Frustrating spins 2 on a 6-site fragment of the face-centred cubic lattice

All 6 sites have spin s = 2. H = Σ J Sᵢ·Sⱼ over 10 bonds:
J = 1 on 1–2, 1–3, 1–4, 1–5, 2–6, 5–6
J = x on 2–4, 2–5, 3–4, 4–5
As x rises from 0, bound the first point x* at which the ground state's total spin changes.

Bounds are rounded outwards (lower ones down, upper ones up), and the intercepts and slopes of the states' lines are rounded up. Percentages come from the printed bounds.

Write H = A + xB. For x ≤ 0, Lieb–Mattis applies to the sublattices {1,6} and {2,3,4,5}, of spins 2×2 = 4 and 4×2 = 8, so S = 4. Let E be the lowest energy with S = 4, and F that of the other 12 sectors. Certified diagonalization (<0.1 s) gives, at x = 0:
S | multiplets | energy ≥ | slope ⟨B⟩ ≤
0 | 65 | −20.001 | −1.999
1 | 180 | −21.808 | 0.895
2 | 260 | −23.702 | 4.780
3 | 295 | −25.633 | 9.666
4 | 285 | −27.583 | 15.553
5 | 240 | −24.927 | 15.328
6 | 180 | −21.411 | 15.311
7 | 120 | −16.918 | 15.474
The 5 sectors left out have energy ≥ −11.307.

Split B into solvable pieces, with S(…) summing spins:
  0.5 S(2,4,5)² ≥ 0
  S₃·S₄ ≥ −2×(2 + 1) = −6
Subtract the squares' s(s+1) terms, 1.5×6 = 9. So B ≥ −6 − 9 = −15. By Weyl, F ≥ −25.633 − 15x while E's state at x = 0 gives E ≤ −27.582 + 15.553x, so x* ≥ 1.949/30.553 ≥ 0.0637.

E and F are concave, so they lie above their chords and below their states' lines ⟨A⟩ + x⟨B⟩. The spin holds while one of E's lines is under F's chords, and has changed once one of F's lines is under E's chords. A coarse scan first finds the spin changed at x = 0.5, so start there.
x = 0.5: E ≥ −20.519 with line −24.797 + 8.558x, and F ≥ −24.61 (S = 0) with line −19.684 − 9.85x.
  −27.582 + 15.553x minus F's chord is −1.949 at 0 and 4.8045 at 0.5, so x* ≥ 0.5×1.949/6.7535 ≥ 0.14.
  −19.684 − 9.85x minus E's chord is 7.899 at 0 and −4.09 at 0.5, so x* ≤ 0.5×7.899/11.989 ≤ 0.33.
x = 0.2: E ≥ −24.505 with line −27.533 + 15.145x, and F ≥ −24.03 (S = 3) with line −25.469 + 7.2x.
  [0, 0.2] is safe: at worst, at 0.2, −24.504 < −24.030.
  −27.533 + 15.145x minus F's chord is −0.474 at 0.2 and 4.6495 at 0.5, so x* ≥ 0.2 + 0.3×0.474/5.1235 ≥ 0.227.
  −25.469 + 7.2x minus E's chord is 0.476 at 0.2 and −1.35 at 0.5, so x* ≤ 0.2 + 0.3×0.476/1.826 ≤ 0.279.
x = 0.3: E ≥ −23.015 with line −27.384 + 14.568x, and F ≥ −23.344 (S = 2) with line −23.314 − 0.097x.
  −27.533 + 15.145x minus F's chord is −0.474 at 0.2 and 0.3545 at 0.3, so x* ≥ 0.2 + 0.1×0.474/0.8285 ≥ 0.2572.
  −25.469 + 7.2x minus E's chord is 0.476 at 0.2 and −0.294 at 0.3, so x* ≤ 0.2 + 0.1×0.476/0.77 ≤ 0.2619.
x = 0.26: E ≥ −23.6035 with line −27.4672 + 14.8607x, and F ≥ −23.6079 (S = 3) with line −25.3843 + 6.833x.
  −27.4672 + 14.8607x minus F's chord is −0.46506 at 0.2 and 0.004482 at 0.26, so x* ≥ 0.2 + 0.06×0.46506/0.469542 ≥ 0.2594.
  −25.3843 + 6.833x minus E's chord is 0.4873 at 0.2 and −0.00422 at 0.26, so x* ≤ 0.2 + 0.06×0.4873/0.49152 ≤ 0.2595.

So 0.2594 ≤ x* ≤ 0.2595. The width is 0.039% of the lower end, and Weyl's bound reached 25% of that end. To first order in x, S = 3 would cross at (−25.633 + 27.583)/(15.553 − 9.666) ≈ 0.331. Classical spins start to cant near 0.250. Further diagonalization finds a ground state with S = 3 at x = 0.261; S = 0 at x = 0.5, 1, 1.5 and 2; S = 1 at x = 3 and 5; S = 2 at x = 10.